Handy–Bessis bounds for the potential 5/r⁴ − 4/r (two dimensions, ℓ = 0)

A particle in two dimensions has H = ½p² + V(r), with V = 5/r⁴ − 4/r and ħ = m = 1. Its angular momentum is ℓ = 0. The continuous spectrum starts at 0. Bound the lowest level of this sector, E₀.

Bounds, including derived ones, are rounded outwards (lower ones down, upper ones up). Widths and widening factors come from the printed numbers.

The reduced radial function u obeys −0.5u″ + Uu = Eu, with U = 5r⁻⁴ − 0.125r⁻² − 4r⁻¹, and vanishes at the origin faster than any power. The lowest state has no node, so μₜ = ∫rᵗu dr are the moments of a positive measure. For a test function h, (H − E)h = R with
  R = −0.5h″ + (−4r⁻¹ − 0.125r⁻² + 5r⁻⁴ − E)h.
At E = E₀, ∫Ru dr = 0. Taking h = rᵗ for any integer t gives
  −Eμₜ − 4μₜ₋₁ − 0.125(2t − 1)²μₜ₋₂ + 5μₜ₋₄ = 0
With μ₀ = 1, in terms of E, μ₁, μ₋₁ and μ₋₂,
  μ₋₄ = 0.2E + 0.8μ₋₁ + 0.025μ₋₂
  μ₋₅ = (288 + 72Eμ₁ + 9μ₋₁ + 320Eμ₋₁ + 1280μ₋₂)/1600
  μ₋₃ = 0.8 + 0.2Eμ₁ + 0.025μ₋₁
  μ₋₆ = (1024 + 200E + 256Eμ₁ + 832μ₋₁ + 25μ₋₂ + 320Eμ₋₂)/1600

Their Hankel matrix must be positive, also when weighted by r. Where that fails, some h has R > 0, which the integral above forbids at E₀. At E = −1.22,
  h = r⁵ − 26r⁴ + 270r³ − 1390r² + 3624r − 4415 + 2730r⁻¹ − 830r⁻² + 100r⁻³
  h″ = 20r³ − 312r² + 1620r − 2780 + 5460r⁻³ − 4980r⁻⁴ + 1200r⁻⁵
  R = 1.22r⁵ − 35.72r⁴ + 423.275r³ − 2616.55r² + 9142.53r − 18448.55 + 21887.6r⁻¹ − 18330.725r⁻² + 18490.75r⁻³ − 19881.25r⁻⁴ + 13037.5r⁻⁵ − 4150r⁻⁶ + 500r⁻⁷
R is positive for r > 0, with minimum 0.26 at r ≈ 4.15. As h > 0 too, the local energy E + R/h exceeds E, and E₀ > −1.22 (Barta).
At E = −0.9,
  h = r⁴ − 20r³ + 150r² − 480r + 601 − 330r⁻¹ + 70r⁻²
  h″ = 12r² − 120r + 300 − 660r⁻³ + 420r⁻⁴
  R = 0.9r⁴ − 22r³ + 208.875r² − 969.5r + 2297.15 − 2741r⁻¹ + 2057.875r⁻² − 2308.75r⁻³ + 2786.25r⁻⁴ − 1650r⁻⁵ + 350r⁻⁶
R is positive for r > 0, with minimum 0.15 at r ≈ 3.90. Here h changes sign at r ≈ 0.801 and 4.61. Kept only where h < 0, so that hR < 0, the test function is a trial state of energy below E, so E₀ < −0.9.
The table has the best bounds found as more moments are used, each with an exactly checked h. Diagonalization guides the search for E. The interval's width is relative to the first excitation energy in this sector, E₁ − E₀ ≈ 0.545.

moments | matrix size | E₀ | width | seconds
r⁻³ to r | 3 | ≥ −1.80 | — | 0.02
r⁻⁴ to r² | 4 | ≥ −1.80 | — | 0.02
r⁻⁵ to r³ | 5 | ≥ −1.37 | — | 0.03
r⁻⁶ to r⁴ | 6 | [−1.37, −0.98] | 0.72 | 0.05
r⁻⁷ to r⁵ | 7 | [−1.203, −0.98] | 0.41 | 0.05
r⁻⁸ to r⁶ | 8 | [−1.203, −1.137] | 0.12 | 0.06
r⁻⁹ to r⁷ | 9 | [−1.166, −1.137] | 0.053 | 0.07
r⁻¹¹ to r⁹ | 11 | [−1.1594, −1.1539] | 0.010 | 0.1
r⁻¹³ to r¹¹ | 13 | [−1.1581, −1.1568] | 0.0024 | 0.2
r⁻¹⁵ to r¹³ | 15 | [−1.15770, −1.15742] | 5.1×10⁻⁴ | 0.2
r⁻¹⁷ to r¹⁵ | 17 | [−1.157585, −1.157534] | 9.4×10⁻⁵ | 0.3
r⁻²¹ to r¹⁹ | 21 | [−1.1575552, −1.15755428] | 1.7×10⁻⁶ | 0.6

With moments from r⁻⁹ to r⁷: leaving out the matrix weighted by r widens the interval to [−1.24, −1.137], by a factor of 3.6.

Let E* be the lowest level for ℓ = 1. With test functions h,
  R = −0.5h″ + (−4r⁻¹ + 0.375r⁻² + 5r⁻⁴ − E)h
  −Eμₜ − 4μₜ₋₁ − 0.125(2t + 1)(2t − 3)μₜ₋₂ + 5μₜ₋₄ = 0
  μ₋₄ = 0.2E + 0.8μ₋₁ − 0.075μ₋₂
  μ₋₅ = (32 + 8Eμ₁ − 3μ₋₁ + 64Eμ₋₁ + 256μ₋₂)/320
  μ₋₃ = 0.8 + 0.2Eμ₁ − 0.075μ₋₁
At E = −1.3,
  h = r³ − 10r² + 33r − 30 + 10r⁻¹
  h″ = 6r − 20 + 20r⁻³
  R = 1.3r³ − 17r² + 80.275r − 164.75 + 150.375r⁻¹ − 101.25r⁻² + 158.75r⁻³ − 150r⁻⁴ + 50r⁻⁵
R is positive for r > 0, with minimum 0.071 at r ≈ 1.90. Also h > 0, so E* > −1.3.
At E = −0.85,
  h = r⁴ − 22r³ + 177r² − 600r + 790 − 450r⁻¹ + 100r⁻²
  h″ = 12r² − 132r + 354 − 900r⁻³ + 600r⁻⁴
  R = 0.85r⁴ − 22.7r³ + 232.825r² − 1160.25r + 2965.875 − 3877.5r⁻¹ + 3066.25r⁻² − 3118.75r⁻³ + 3687.5r⁻⁴ − 2250r⁻⁵ + 500r⁻⁶
R is positive for r > 0, with minimum 0.64 at r ≈ 3.88. Here h changes sign at r ≈ 0.928 and 4.89, so E* < −0.85.
Moments from r⁻²¹ to r¹⁹ put E* in [−1.06250776, −1.06250714], and E* − E₀ in [0.09504652, 0.09504806].